Weighted cluster bounds for the t–J model on the honeycomb bilayer at n = 1/2

Spin-½ electrons move on an infinite two-dimensional lattice with sites A, B, C and D in each cell, and the operators c are projected so that no site is doubly occupied. Each cell's bonds, with the far end's cell offset in brackets, are of two types:
  α: A–B, C–D, B–A(1,0), D–C(1,0), B–A(0,1), D–C(0,1), with t = 1, J = 0.4
  β (between the layers): A–C, B–D, with t = 0.7, J = 0.2
Each site has four bonds.

  H = Σ_bonds [−t T_ij + J(S_i·S_j − (1/4) n_i n_j)],

with T_ij = Σ_σ (c†_iσ c_jσ + h.c.), n_i = n_i↑ + n_i↓ and S_i the spin at i. There are n = 1/2 electrons per site, or 2 per cell, and e is the ground-state energy per site. How well do clusters of 2 to 10 sites bound e from below?

Bounds are rounded outwards (lower ones down, upper ones up). Unless stated otherwise, gaps and percentages come from the printed numbers.

Single bonds. First write H as a sum of two-site operators h.
  α, 6 per cell: h = −T_12 + 0.4 S_1·S_2 − 0.1 n_1 n_2. With N = 0 to 2 electrons the lowest levels are 0, −1 and −0.4.
  β, 2 per cell: h = −0.7 T_12 + 0.2 S_1·S_2 − 0.05 n_1 n_2. The levels are 0, −0.7 and −0.2.
The minima add, so e ≥ [6 × (−1) + 2 × (−0.7)]/4 = −1.8500.

Upper bounds come from trial states. Uncorrelated sites, filled at random, have energy −0.04375. A Fermi sea with one fixed spin direction on each site (hardly any net spin) gives e ≤ −0.7997. Separate strips holding 7/8 of the bonds, in matrix-product states of bond dimension 120, give e ≤ −0.8253. A gap is the distance from a lower bound to −0.8253, relative to the energy −0.04375 + 0.8253 ≈ 0.7816 gained over the uncorrelated sites.

Anderson's clusters. Averaging a ground state over the lattice's symmetries keeps its energy and gives equivalent terms equal means. All sites are equivalent. So if a cluster operator h has the same total coefficient, for each type of term, as one cell of H − μ Σ n_i, then 4e − 2μ = ⟨h⟩, which is at least the lowest level λ of h over all sectors of particle number and Sᶻ. Each bound has its own best μ, and a cluster's means refer to a mixture of the lowest states of h with the right density. The table gives the lower bound on e when each total is shared equally, and when the shares are optimized. Sites are named by position, so B10 is site B of cell (1,0).
row | sites | shape | bonds | largest sector | equal weights | optimized | gap | seconds
(a) | A00 B00 C00 | path | 1α 1β | 6 | −1.5755 | −1.5733 | 96% | <0.1
(b) | A00 B00 C00 D00 | 4-ring | 2α 2β | 12 | −1.5733 | −1.5733 | 96% | <0.1
(c) | A00 B00 D00 A01 | star | 2α 1β | 12 | −1.3717 | −1.3593 | 68% | <0.1
(d) | A00 B00 C00 D00 A01 | 4-ring, one dangling site | 3α 2β | 30 | −1.3297 | −1.2735 | 57% | 0.2
(e) | A00 B00 D00 A01 A10 | star | 3α 1β | 30 | −1.2009 | −1.1904 | 47% | <0.1
(f) | A00 B00 C00 D00 A01 C01 | two 4-rings | 4α 3β | 90 | −1.2283 | −1.2116 | 49% | 0.1
(g) | A00 B00 C00 D00 A01 A10 | 4-ring, two dangling sites | 4α 2β | 90 | −1.2501 | −1.1730 | 44% | 0.2
(h) | A00 B00 C00 D00 A01 C01 A10 | two 4-rings, one dangling site | 5α 3β | 210 | −1.1683 | −1.1390 | 40% | 0.3
(i) | A00 B00 C00 D00 A01 C01 A10 C10 | three 4-rings | 6α 4β | 560 | −1.1196 | −1.1139 | 37% | 0.3
(j) | B00 D00 A01 B01 C01 D01 A10 B10 A11 | two 4-rings, 6-ring | 8α 3β | 1680 | −1.1366 | −1.1207 | 38% | 1
(k) | A00 B00 C00 D00 A01 B01 C01 A10 C10 | three 4-rings, one dangling site | 7α 4β | 1680 | −1.1205 | −1.0785 | 32% | 2
(l) | B00 D00 A01 B01 C01 D01 A10 B10 C10 A11 | three 4-rings, 6-ring | 9α 4β | 4200 | −1.1402 | −1.1117 | 37% | 6
(m) | A01 B01 C01 D01 A02 C02 B10 A11 B11 C11 | three 4-rings, two dangling sites | 8α 4β | 4200 | −1.1059 | −1.0565 | 30% | 6
With equal weights (f), (g), (j), (k) and (l) each lose to some smaller cluster. Optimized, (k) with 9 sites beats every equal-weight row. At equal size, optimized (c) beats (b), (e) beats (d), (g) beats (f) and (m) beats (l) despite having fewer bonds.

Number the sites as listed, from 1. Row (a) has bonds α 12, β 13. Its optimized weights, at μ = −0.7, round to
  h = −6 T_12 − 1.4 T_13 + 2.4 S_1·S_2 + 0.4 S_1·S_3 − 0.6 n_1 n_2 − 0.1 n_1 n_3 + 1.4 n_1 + 1.2 n_2 + 0.2 n_3.
With 0, 1, 2, … electrons the lowest levels are about 0.00, −4.893, −4.893, 0.29. The proved minimum gives e ≥ [−4.8932 − 0.7 × 2]/4 = −1.5733.

Row (e) has bonds α 12 24 25, β 23. Its optimized weights, at μ = 0.23, round to
  h = −6(T_12 + T_24 + T_25)/3 − 1.4 T_23 + 2.4(S_1·S_2 + S_2·S_4 + S_2·S_5)/3 + 0.4 S_2·S_3 − 0.6(n_1 n_2 + n_2 n_4 + n_2 n_5)/3 − 0.1 n_2 n_3 − 1.2(n_1 + n_4 + n_5)/3 + 0.45 n_2 − 0.17 n_3.
The levels are about 0.00, −3.72, −5.221, −5.222, −5.221, −2.69. The proved minimum gives e ≥ [−5.2219 + 0.23 × 2]/4 ≥ −1.1905. A separate certificate, not shown, has less rounded coefficients, and its own minimum over all particle numbers gives −1.1904.

Row (g) has bonds α 12 25 26 34, β 13 24. Its optimized weights, at μ = −0.13, round to
  h = −1.52 T_12 − 3.6(T_25 + T_26)/2 − 0.88 T_34 − 0.26 T_13 − 1.14 T_24 + 0.17 S_1·S_2 + 1.6(S_2·S_5 + S_2·S_6)/2 + 0.63 S_3·S_4 − 0.07 S_1·S_3 + 0.47 S_2·S_4 + 0.39 n_1 n_2 + 0.24(n_2 n_5 + n_2 n_6)/2 − 1.23 n_3 n_4 − 0.26 n_1 n_3 + 0.16 n_2 n_4 − 0.56 n_1 − 0.18 n_2 + 0.95 n_3 + 0.61 n_4 − 0.3(n_5 + n_6)/2.
The levels are about 0.00, −3.37, −4.432, −4.432, −4.428, −4.27, −1.50. The proved minimum gives e ≥ [−4.4321 − 0.13 × 2]/4 ≥ −1.1731. A separate certificate with less rounded coefficients gives −1.1730.

Row (i) has bonds α 12 25 27 34 46 48, β 13 24 56 78. In its certificate, at μ = −0.52, h is the sum over rows of the coefficient times the average of the operators.
operators | equal share | mean at equal shares (uncertified) | optimized coefficient, rounded
T_ij on β bonds, total −1.4:
  T_13, T_56, T_78 | 3/4 | 0.05 | −0.97
  T_24 | 1/4 | 0.03 | −0.43
S_i·S_j on β bonds, total 0.4:
  S_1·S_3, S_5·S_6, S_7·S_8 | 3/4 | −0.03 | −0.11
  S_2·S_4 | 1/4 | −0.01 | 0.51
n_i n_j on β bonds, total −0.1:
  n_1 n_3, n_5 n_6, n_7 n_8 | 3/4 | 0.24 | 0
  n_2 n_4 | 1/4 | 0.30 | −0.1
n_i, total 2.08:
  n_1, n_3, n_5, n_6, n_7, n_8 | 3/4 | 0.48 | 0.91
  n_2, n_4 | 1/4 | 0.55 | 1.17
The terms that leave no choice add −6(T_12 + T_25 + T_27 + T_34 + T_46 + T_48)/6 + 2.4(S_1·S_2 + S_2·S_5 + S_2·S_7 + S_3·S_4 + S_4·S_6 + S_4·S_8)/6 − 0.6(n_1 n_2 + n_2 n_5 + n_2 n_7 + n_3 n_4 + n_4 n_6 + n_4 n_8)/6.
The levels are about 0.00, −1.75, −3.09, −3.34, −3.415, −3.25, −2.67, −1.28, 0.31. The proved minimum gives e ≥ [−3.4155 − 0.52 × 2]/4 ≥ −1.1139. Equal weights let ⟨n_2⟩ exceed ⟨n_1⟩ by 0.07, and the optimum brings both to about 0.50.

Reweighting (i) gains 0.0057, or 1.9% of its gap at equal weights. By the unrounded bounds of separate runs, reweighting only n_i gives 70% of that gain, only n_i n_j gives 46%, only S_i·S_j gives 12% and only T_ij gives 4%. Reweighting all but n_i gives 74%, all but n_i n_j gives over 99%, all but S_i·S_j gives 75% and all but T_ij gives 93%.

The gap 0.2886 of (i) splits among the terms of H by the difference of their uncertified means:
term | coefficient per site | mean in the bound | in the best trial state | part of the gap
T_ij on α bonds | −1.5 | 0.6612 | 0.4040 | 0.3858
T_ij on β bonds | −0.35 | 0.0423 | 0.4568 | −0.1451
S_i·S_j on α bonds | 0.6 | −0.1245 | −0.0207 | 0.0623
n_i n_j on α bonds | −0.15 | 0.1677 | 0.2060 | −0.0057
S_i·S_j on β bonds | 0.1 | −0.0121 | −0.1082 | −0.0096
n_i n_j on β bonds | −0.025 | 0.2512 | 0.2143 | 0.0009

Result: −1.0565 ≤ e ≤ −0.8253, a gap of 30%. The lower bound comes from row (m), by a separate certificate that is not shown. The best mean-field energy found, −0.7997, is too high by 0.0256 to 0.2568.